Certified correlations of a spin-(½, 1, ½) Heisenberg strip with three sites, four squares and eight hexagons per cell

Each cell n ∈ ℤ has spins aₙ, bₙ and cₙ of lengths ½, 1 and ½ (ħ = 1), and

H = Σₙ [aₙ·bₙ + aₙ·cₙ + aₙ·aₙ₊₁ + bₙ·bₙ₊₁ + bₙ·cₙ₊₁ + cₙ·aₙ₊₂].

Bound the mean of O = aₙ·aₙ₊₁, averaged over n, in every ground state, and then other correlations.

Bounds, including those on probabilities, are rounded outwards (lower ones down, upper ones up). Widths and probabilities come from the printed bounds.

The spectrum of O runs from −0.75 to 0.25. A matrix-product state of bond dimension χ = 48 has energy at most U = −3.4513 per cell. A ground state of H is a trial state for H + tΣₙO, so if that operator's energy is at least L(t), then t⟨O⟩ ≥ L(t) − U.

For t = −2, that operator is the sum of the translates of

K = 0.25 a₂·b₂ + 0.75 a₃·b₃ + a₂·c₂ − a₂·a₃ + 0.5 b₁·b₂ + 0.5 b₂·b₃ + b₁·c₂ + c₁·a₃.

The lowest sectors of K begin at −3.644 for total spin 0, −3.7711 for 1 and −2.908 for 2. So ⟨O⟩ ≤ (−3.772 + 3.4513)/(−2) ≤ 0.161.

Averaged over translations, any state's density matrix on the consecutive sites b₁, c₁, a₂, b₂, c₂, a₃, b₃, c₃, a₄ (written b₁…a₄) has equal marginals on its first and last six spins. Minimizing the energy over all such matrices, at round values of t picked with hindsight from the optimization below, gives:

t | L(t) | ⟨O⟩
−5 | −3.618 | ≤ 0.034
−2 | −3.207 | ≤ −0.122
−1 | −3.343 | ≤ −0.108
2 | −4.324 | ≥ −0.437
5 | −5.592 | ≥ −0.429
10 | −7.911 | ≥ −0.446

With t optimized for each side, and shown rounded, the interval closes as follows. Each row rests on separate certificates, which are not printed. Widths are fractions of the operator's spectral range.

best cluster tried of each length, by L(0) | L(0) | best t (lower, upper) | ⟨O⟩ | width | time
b₁…a₃ | −4.295 | 16, −4.73 | −0.744 to 0.188 | 93% | 0.1 s
b₁…b₃ | −3.922 | 5.1, −2.18 | −0.714 to 0.048 | 76% | 0.1 s
b₁…c₃ | −3.699 | 2.52, −1.49 | −0.659 to −0.083 | 58% | 0.3 s
b₁…a₄ | −3.610 | 3.53, −1.54 | −0.425 to −0.131 | 29% | 0.9 s

Without any U, b₁…a₄ allows −0.501 to 0.25; with U = −2.74999 (χ = 1), −0.499 to 0.166; with U = −3.045 (χ = 2), −0.486 to 0.066; with U = −3.313 (χ = 4), −0.455 to −0.053; with U = −3.41 (χ = 8), −0.436 to −0.106.

The same method bounds other means. The last two columns, from the density matrix that gives L(0) and from the trial state, are uncertified.

operator | spectral range | proved on b₁…a₄ | width | at L(0) | trial state
aₙ·bₙ | 1.5 | −0.838 to −0.356 | 32% | −0.633 | −0.618
aₙ·cₙ | 1 | −0.537 to −0.148 | 39% | −0.351 | −0.343
aₙ·aₙ₊₁ | 1 | −0.425 to −0.131 | 29% | −0.309 | −0.297
bₙ·bₙ₊₁ | 3 | −1.419 to −0.992 | 14% | −1.264 | −1.208
bₙ·cₙ₊₁ | 1.5 | −0.906 to −0.437 | 31% | −0.716 | −0.688
cₙ·aₙ₊₂ | 1 | −0.530 to −0.127 | 40% | −0.337 | −0.298
bₙ·cₙ | 1.5 | 0.324 to 0.5 | 12% | 0.464 | 0.463
cₙ·aₙ₊₁ | 1 | 0.107 to 0.25 | 14% | 0.221 | 0.218
bₙ·aₙ₊₁ | 1.5 | 0.325 to 0.5 | 12% | 0.469 | 0.469

These averages over n have consequences. The spins aₙ and bₙ add up to ½ with mean probability 57.0 to 89.2%. The spins bₙ and cₙ₊₁ add up to ½ with mean probability 62.4 to 93.8%.